Conditions for an energy difference from 2-RDM bounds: 7 electrons in 7 orbitals of the pentadienyl radical with its C4–C5 bond stretched to 1.90 Å

The pentadienyl radical (C₅H₇, SMILES C=C[CH]C=C, with its heavy atoms numbered from the left), with its C4–C5 bond stretched from 1.35 to 1.90 Å. Bond lengths in Å: C5–H11 1.08; C5–H12 1.07. We keep 7 electrons in 7 atom-centred combinations of ROHF/6-31G* orbitals of the doublet, and freeze the other 30. They are 1 = sp(C5→H12), 2 = s(H12), 3 = sp(C5→H11), 4 = s(H11), 5 = sp(C4→C5), 6 = sp(C5→C4), 7 = p(C5).

H = Σ h_pq E_pq + ½ Σ (pq|rs)(E_pq E_rs − δ_qr E_ps), where E_pq = a_p†a_q + b_p†b_q, and a and b annihilate up and down electrons. Our bounds are for this finite model, defined by these rounded integrals, with h_pq = h_qp, (pq|rs) = (qp|rs) = (rs|pq) and all others zero. Repulsion integrals under 10 were replaced by their mean field. All energies are in millihartree.
h11 = −3338, h22 = −2456, h33 = −3337, h44 = −2456, h55 = −2253, h66 = −3223, h77 = −3020, h12 = −413, h13 = −77, h14 = −90, h15 = −33, h16 = −42, h23 = −91, h24 = −65, h25 = −40, h26 = −59, h34 = −412, h35 = −35, h36 = −44, h45 = −39, h46 = −60, h56 = −224
(11|11) = 818, (11|22) = 507, (11|33) = 625, (11|44) = 366, (11|55) = 304, (11|66) = 600, (11|77) = 570, (22|22) = 819, (22|33) = 367, (22|44) = 256, (22|55) = 220, (22|66) = 357, (22|77) = 363, (33|33) = 817, (33|44) = 506, (33|55) = 305, (33|66) = 600, (33|77) = 569, (44|44) = 818, (44|55) = 221, (44|66) = 357, (44|77) = 363, (55|55) = 739, (55|66) = 411, (55|77) = 305, (66|66) = 722, (66|77) = 534, (77|77) = 537
(12|12) = 14, (13|13) = 53, (16|16) = 56, (17|17) = 66, (34|34) = 14, (36|36) = 56, (37|37) = 66, (56|56) = 11, (67|67) = 49
(11|13) = 16, (11|14) = 30, (11|15) = 12, (11|16) = 12, (11|34) = −21, (11|35) = 15, (11|36) = −52, (11|46) = 26, (11|56) = −17, (22|12) = 20, (22|13) = 15, (22|14) = 18, (22|23) = −30, (22|26) = −35, (22|36) = −37, (22|46) = 11, (33|12) = −21, (33|13) = 16, (33|15) = 14, (33|16) = −52, (33|23) = 30, (33|26) = 26, (33|35) = 13, (33|36) = 12, (33|56) = −17, (44|13) = 16, (44|14) = −30, (44|16) = −37, (44|23) = 18, (44|26) = 11, (44|34) = 20, (44|46) = −35, (55|13) = −28, (55|14) = 10, (55|15) = −14, (55|16) = 18, (55|23) = 10, (55|26) = 17, (55|35) = −13, (55|36) = 19, (55|46) = 16, (66|12) = −17, (66|13) = −39, (66|14) = 25, (66|16) = 25, (66|23) = 25, (66|26) = 27, (66|34) = −17, (66|36) = 26, (66|46) = 26, (77|13) = 10, (77|14) = 13, (77|23) = 13, (77|26) = 12, (77|46) = 12
(13|16) = −29, (13|36) = −29, (14|16) = 13, (16|36) = −12, (16|46) = 13, (17|37) = 34, (17|67) = 26, (23|36) = 13, (26|36) = 13, (37|67) = 25

Let Δ be the energy of the lowest singlet with 8 electrons less that of the lowest doublet with 7, which is the energy of attaching an electron within these orbitals. The difference of two lower bounds only estimates Δ. A rigorous window takes each lower bound against the other state's upper bound, so its width is the sum of the two gaps. Which conditions narrow it? The variational 2-RDM (two-electron reduced density matrix) lower bound, or bootstrap, is a semidefinite program. Its unknowns are the one- and two-body moments (expectation values), and it minimizes ⟨H⟩ under conditions that the true state meets. The moments that it finds, the minimizer, need not be those of any state. They can be taken real, and averaged over spin rotations and the changes of orbitals' signs that leave H unchanged. For an open shell, averaging over rotations makes the program smaller but the bound weaker. We start with the sum rules ⟨N⟩ = 7, ⟨E_pq N⟩ = 7⟨E_pq⟩ and ⟨S²⟩ = ¾ for the doublet, or ⟨N⟩ = 8, ⟨E_pq N⟩ = 8⟨E_pq⟩ and ⟨S²⟩ = 0 for the singlet, and with ⟨O†O⟩ ≥ 0 for every O that removes two electrons (the P condition), adds two (Q) or moves one (G). At each step we try further conditions, going on to larger ones, up to a limit, if none gains much. We shortlist them by their results, and from that list keep for both states the cheapest that narrows the window at least three quarters as much as the best. Where a cost differs between the states we give the larger.

For orbital 1, say, α1 = a1†a1, β1 = b1†b1, α1′ = 1 − α1, n1 = E11, m1 = 2 − n1, q1 = n1 − 1, S1 is its spin, and s1 projects on single occupation. Numbers are computed in floating point unless they are called proved. Proved bounds are rounded outwards. Unproved energies and gains can be off by 1 in their last digit, as we round them so that they add up. Working uses the printed numbers, an expectation value given without working uses the unrounded moments, and a 0 may be a small number rounded.

The upper bounds come from trial states. Their main configurations are given as the number of electrons in each orbital, with their weights rounded down.
With 7 electrons, the lowest doublet eigenvector is at −13411.396, with 1111111 21.8%, 2011111 10.0%, 1120111 9.9%, 1111021 6.0%, 1102111 5.6%, 0211111 5.6%.
With 8 electrons, the lowest singlet eigenvector is at −13275.266, with 1111112 20.8%, 1111202 9.5%, 1102112 7.5%, 0211112 7.5%, 2011112 7.1%, 1120112 7.1%.
They put Δ at 136.130.

Step 1. P, Q and G leave gaps of 18.222 and 9.259. So the difference of the two lower bounds has an error of +8.963, and the window on Δ has width 27.481.

We look at the doublet. We show a few of the moments, rounded, in units of 10⁻³. We mostly pick ones that differ a lot from the trial state's, or that a test below depends on.
moment | meaning | trial state | minimizer
S1·S7 | spin correlation of sp(C5→H12) and p(C5) | 35 | 47
S3·S7 | spin correlation of sp(C5→H11) and p(C5) | 35 | 47
S4·S7 | spin correlation of s(H11) and p(C5) | −38 | −49
S5·S6 | spin correlation of sp(C4→C5) and sp(C5→C4) | −475 | −489
S6·S7 | spin correlation of sp(C5→C4) and p(C5) | 54 | 66
E31 | an electron from sp(C5→H12) to sp(C5→H11) | 4 | 10
E61 | an electron from sp(C5→H12) to sp(C5→C4) | 43 | 49
Against the trial state, the minimizer changes the terms of H that move no electrons by −17.42. Among the others, it saves most on moving an electron from sp(C5→H12) to sp(C5→H11) (−3.82), then an electron from sp(C5→H12) to sp(C5→C4) (−3.63), then an electron from sp(C5→H11) to sp(C5→C4) (−3.47).

To find the numbered tests, we scan thousands of simple inequalities at the minimizer, and pick a few that it breaks, favouring short ones with a large estimated gain.

Erdahl's T1 condition is ⟨O†O + OO†⟩ ≥ 0 for any sum O of products of three annihilators. The three-body terms cancel.
(1) This tests the spins and occupations of sp(C4→C5), sp(C5→C4) and p(C5) with the T1 operators u = a5a6b7 and v = a5b6a7, writing (u,v) for ⟨u†v + vu†⟩.
(u,u) = ⟨α5α6β7 + α5′α6′β7′⟩ = ⟨1 − α5 − α6 − β7 + α5α6 + α5β7 + α6β7⟩ = 1000 − 497 − 502 − 500 + 2 + 269 + 228 = 0
(v,v) = ⟨α5β6α7 + α5′β6′α7′⟩ = ⟨1 − α5 − β6 − α7 + α5β6 + α5α7 + β6α7⟩ = 1000 − 497 − 502 − 500 + 328 + 228 + 228 = 285
(u,v) = ⟨−a6†b7†b6a7⟩ = 44
For O = 8u − v, (O,O) = 64(0) + 285 − 16(44) = −419, which is impossible. The trial state gives 159.

We look at the singlet. The unit is now 10⁻⁴.
moment | meaning | trial state | minimizer
m7 | holes in p(C5) | 100 | 170
s2 | s(H12) singly occupied | 5870 | 5963
S1·S3 | spin correlation of sp(C5→H12) and sp(C5→H11) | 72 | 40
E61 | an electron from sp(C5→H12) to sp(C5→C4) | 619 | 665
E21m1 | an electron from sp(C5→H12) to s(H12), times holes in sp(C5→H12) | 4844 | 4815
Against the trial state, the minimizer changes the terms of H that move no electrons by −7.46. Among the others, it saves most on moving an electron from sp(C5→H12) to sp(C5→C4) (−2.94), then an electron from sp(C5→H11) to sp(C5→C4) (−2.94), then an electron from sp(C5→H12) to sp(C5→H11) (−1.82).

(2) This tests the amplitude for moving two electrons from p(C5) to sp(C5→H12) and s(H12) with the T1 operators u = a1a2b2, v = a1b1a2 and w = a2a7b7.
(u,u) = ⟨α1α2β2 + α1′α2′β2′⟩ = ⟨1 − α1 − α2 − β2 + α1α2 + α1β2 + α2β2⟩ = 14
(v,v) = ⟨α1β1α2 + α1′β1′α2′⟩ = ⟨1 − α1 − β1 − α2 + α1β1 + α1α2 + β1α2⟩ = 36
(w,w) = ⟨α2α7β7 + α2′α7′β7′⟩ = ⟨α2 − α2α7′ − α2β7′ + α7′β7′⟩ = 4967
(u,v) = ⟨b2†b1 − b2†b1α1 − b2†b1α2⟩ = −13
(u,w) = ⟨−a1†b2†b7a7⟩ = −202
(v,w) = ⟨a1†b1†b7a7⟩ = −153
For O = 19u + 10v + w, (O,O) = 361(14) + 100(36) + 4967 + 380(−13) + 38(−202) + 20(−153) = −2055, which is impossible. The trial state gives 3743.

T2 is like T1, but for products of a creator followed by two annihilators. T2′ extends T2 by letting each of its two squares add its own single annihilators, on any of the same orbitals, to O. Braces limit O to some orbitals. Three sets in braces give the orbitals for each of O's three factors. Doublet or quartet limits O to that spin. We can ask that a few orbitals have a positive reduced density matrix, with only the electron numbers and spins that the other orbitals can complete. Its higher moments are new unknowns, shared with any other condition on those orbitals.
A condition's cost is its number of Lagrange multipliers: one for an equation or inequality, and r(r + 1)/2 for each spin block with r rows, which makes 3724 for P, Q and G. Its gain is the rise in the bound when we add it and solve again.
To search for good orbitals for a type of condition, we estimate the gains of many choices for one state, solve with up to three of the most promising, and list the best for that state. Other candidates may just take the orbitals of a numbered test. In all we solve with 16 conditions, and list 8.
condition | cost | doublet's gain | singlet's gain | error | width
T1 on {5,6,7} | 37 | 0.846 | 0.000 | +8.117 | 26.635
T1 on {1,2,7} | 37 | 0.251 | 0.042 | +8.754 | 27.188
T2′ on {1,2} | 81 | 0.003 | 0.000 | +8.960 | 27.478
density matrix of {5,6,7} | 105 | 1.085 | 0.015 | +7.893 | 26.381
(1) for every choice of orbitals | 210 | 1.012 | 0.000 | +7.951 | 26.469
quartet T1 | 630 | 1.999 | 1.070 | +8.034 | 24.412
T1 on {1,6}{2,3,7}{2,4,5} | 731 | 4.596 | 1.187 | +5.554 | 21.698
T2′ on {3,4,5,6}†{2}{1,3,6} | 744 | 0.713 | 0.956 | +9.206 | 25.812
We keep T1 on {1,6}{2,3,7}{2,4,5}, and the gaps become 13.626 and 8.072.

Step 2. The doublet has the larger gap. The unit is now 10⁻³.
moment | meaning | trial state | minimizer
S3·S4 | spin correlation of sp(C5→H11) and s(H11) | −429 | −441
S3·S7 | spin correlation of sp(C5→H11) and p(C5) | 35 | 48
S4·S7 | spin correlation of s(H11) and p(C5) | −38 | −45
E61 | an electron from sp(C5→H12) to sp(C5→C4) | 43 | 58
E63 | an electron from sp(C5→H11) to sp(C5→C4) | 46 | 55

The negative eigenvalues of the whole T1 matrix, over spin orbitals, add up to −254 in those units, with most weight on products of the orbitals 347 (7%), 127 (4%), 567 (4%) and 134 (4%). Those of T2 add up to −1142, led by 6†34 (2%), 3†34 (2%), 5†34 (1%) and 6†35 (1%).

(3) This tests the spins and occupations of sp(C5→H11), s(H11) and p(C5) with the T1 operators u = a3a4b7, v = b3a4a7 and w = b2a3a7.
(u,u) = ⟨α3α4β7 + α3′α4′β7′⟩ = ⟨1 − α3 − α4 − β7 + α3α4 + α3β7 + α4β7⟩ = 1
(v,v) = ⟨β3α4α7 + β3′α4′α7′⟩ = ⟨1 − β3 − α4 − α7 + β3α4 + β3α7 + α4α7⟩ = 265
(w,w) = ⟨β2α3α7 + β2′α3′α7′⟩ = ⟨1 − β2 − α3 − α7 + β2α3 + β2α7 + α3α7⟩ = 286
(u,v) = ⟨−a3†b7†b3a7⟩ = 32
(u,w) = ⟨a4†b7†b2a7⟩ = 15
(v,w) = ⟨a4†b3†b2a3⟩ = −1
For O = 18u − 2v − w, (O,O) = 324(1) + 4(265) + 286 − 72(32) − 36(15) + 4(−1) = −1178, which is impossible. The trial state gives 598.

We solve with 26 conditions, and list 10.
condition | cost | doublet's gain | singlet's gain | error | width
density matrix of {3,4,7} | 105 | 0.636 | 0.054 | +4.972 | 21.008
T1 on {2,3,4,7} | 220 | 0.665 | 0.050 | +4.939 | 20.983
quartet T2 on {3,4,5,6} | 300 | 0.393 | 0.357 | +5.518 | 20.948
T1 on {2,3}{2,3,4}{1,3,4,5,7} | 583 | 1.877 | 0.403 | +4.080 | 19.418
T2′ on {3,4,7} | 606 | 0.511 | 0.011 | +5.054 | 21.176
quartet T1 | 630 | 0.885 | 0.584 | +5.253 | 20.229
T2′ on {1,2,3,6}†{1}{2,4,6} | 673 | 0.043 | 0.275 | +5.786 | 21.380
T1 on {1,2,3,4,6} | 875 | 3.276 | 1.856 | +4.134 | 16.566
T2 on {1,2,3,4,5,6}†{7}{1,3,4,6} | 1476 | 1.886 | 0.000 | +3.668 | 19.812
T1 on {1,4,5}{1,2,3,4,5}{2,3,4,5,6} | 1960 | 5.722 | 3.550 | +3.382 | 12.426
We keep T1 on {1,4,5}{1,2,3,4,5}{2,3,4,5,6}, and the gaps become 7.904 and 4.522.

Step 3. The doublet has the larger gap. The unit is now 10⁻⁴.
moment | meaning | trial state | minimizer
s7 | p(C5) singly occupied | 10000 | 9965
S3·S4 | spin correlation of sp(C5→H11) and s(H11) | −4294 | −4392
S3·S7 | spin correlation of sp(C5→H11) and p(C5) | 347 | 388
E61 | an electron from sp(C5→H12) to sp(C5→C4) | 433 | 477
E63 | an electron from sp(C5→H11) to sp(C5→C4) | 458 | 529

(4) This tests the spins and occupations of sp(C5→H11), s(H11) and p(C5) with the T1 operators u = a3a4b7 and v = b3a4a7.
(u,u) = ⟨α3α4β7 + α3′α4′β7′⟩ = ⟨1 − α3 − α4 − β7 + α3α4 + α3β7 + α4β7⟩ = 10000 − 5559 − 4435 − 5008 + 20 + 2651 + 2330 = −1, which is already impossible
(v,v) = ⟨β3α4α7 + β3′α4′α7′⟩ = ⟨1 − β3 − α4 − α7 + β3α4 + β3α7 + α4α7⟩ = 10000 − 5559 − 4435 − 5008 + 2948 + 2651 + 2109 = 2706
(u,v) = ⟨−a3†b7†b3a7⟩ = 259
For O = 11u − v, (O,O) = 121(−1) + 2706 − 22(259) = −3113, which is impossible. The trial state gives 1721.

We solve with 21 conditions, and list 10.
condition | cost | doublet's gain | singlet's gain | error | width
(4) with any coefficients | 3 | 0.396 | 0.000 | +2.986 | 12.030
density matrix of {3,4,7} | 105 | 0.681 | 0.013 | +2.714 | 11.732
quartet T1 on {1,2,3,4,5,7} | 210 | 0.073 | 0.003 | +3.312 | 12.350
T1 on {7}{4,5}{1,2,3,4,6} | 235 | 1.705 | 0.071 | +1.748 | 10.650
quartet T1 | 630 | 0.091 | 0.042 | +3.333 | 12.293
density matrix of {1,3,4,7} | 943 | 1.092 | 0.137 | +2.427 | 11.197
quartet T2 on {1,2,3,4,6} | 1275 | 0.134 | 0.701 | +3.949 | 11.591
T2′ on {1,2,4,5}†{2,3}{1,2,6} | 1806 | 0.018 | 0.220 | +3.584 | 12.188
T1 on {1,3,4,5,6,7} | 2695 | 2.414 | 0.455 | +1.423 | 9.557
T2 on {1,2,3,4,5,6,7}†{4,7}{3,6,7} | 3633 | 1.395 | 0.084 | +2.071 | 10.947
We keep T1 on {1,3,4,5,6,7}, and the gaps become 5.490 and 4.067.

Step 4. The doublet has the larger gap.
moment | meaning | trial state | minimizer
q7 | excess electrons in p(C5) | 0 | 28
s7 | p(C5) singly occupied | 10000 | 9964
S2·S7 | spin correlation of s(H12) and p(C5) | −375 | −395
E31 | an electron from sp(C5→H12) to sp(C5→H11) | 44 | 79
E61 | an electron from sp(C5→H12) to sp(C5→C4) | 433 | 481

We solve with 15 conditions, and list 7.
condition | cost | doublet's gain | singlet's gain | error | width
density matrix of {1,2,5,7} | 943 | 0.143 | 0.309 | +1.589 | 9.105
quartet T2 on {1,2,5,6,7} | 1275 | 0.019 | 0.120 | +1.524 | 9.418
T2′ on {1,2,6,7} | 2928 | 0.064 | 0.182 | +1.541 | 9.311
T2′ on {1,3,5,6} | 2928 | 0.000 | 0.456 | +1.879 | 9.101
T1 on {1,2,3,6}{1,2,6,7}{2,3,4,5,6,7} | 4206 | 0.888 | 1.089 | +1.624 | 7.580
all of T1 | 6958 | 1.520 | 1.925 | +1.828 | 6.112
T2 on {1,2,3,4,6,7}†{2,3,4,7}{1,2,3,4,7} | 12270 | 0.515 | 0.550 | +1.458 | 8.492
We keep all of T1, and the gaps become 3.970 and 2.142. The window is narrower, but the two errors cancel less well than before.

In one more step we find no promising test that differs much from the earlier ones. We solve with 4 conditions, but the one that we would keep narrows the window by only 11%. We stop without it.

For comparison, P, Q and G would leave 0.273 and 0.150 with all of T2′ at a cost of 74781.

For the member of the multiplet with Sz = S, which S₊ annihilates, instead of the average over rotations, P, Q and G alone would cost 10675 and leave an energy gap of 9.239 for the doublet.

For the conditions that we kept, the Lagrange multipliers write H as a constant plus terms with nonnegative expectation values (a sum-of-squares certificate, too long to print). Rounding them and the trial states, checking in exact arithmetic and rounding the result outwards proves −13415.367 ≤ E(doublet) ≤ −13411.396 and −13277.408 ≤ E(singlet) ≤ −13275.265.
So 133.988 ≤ Δ ≤ 140.102.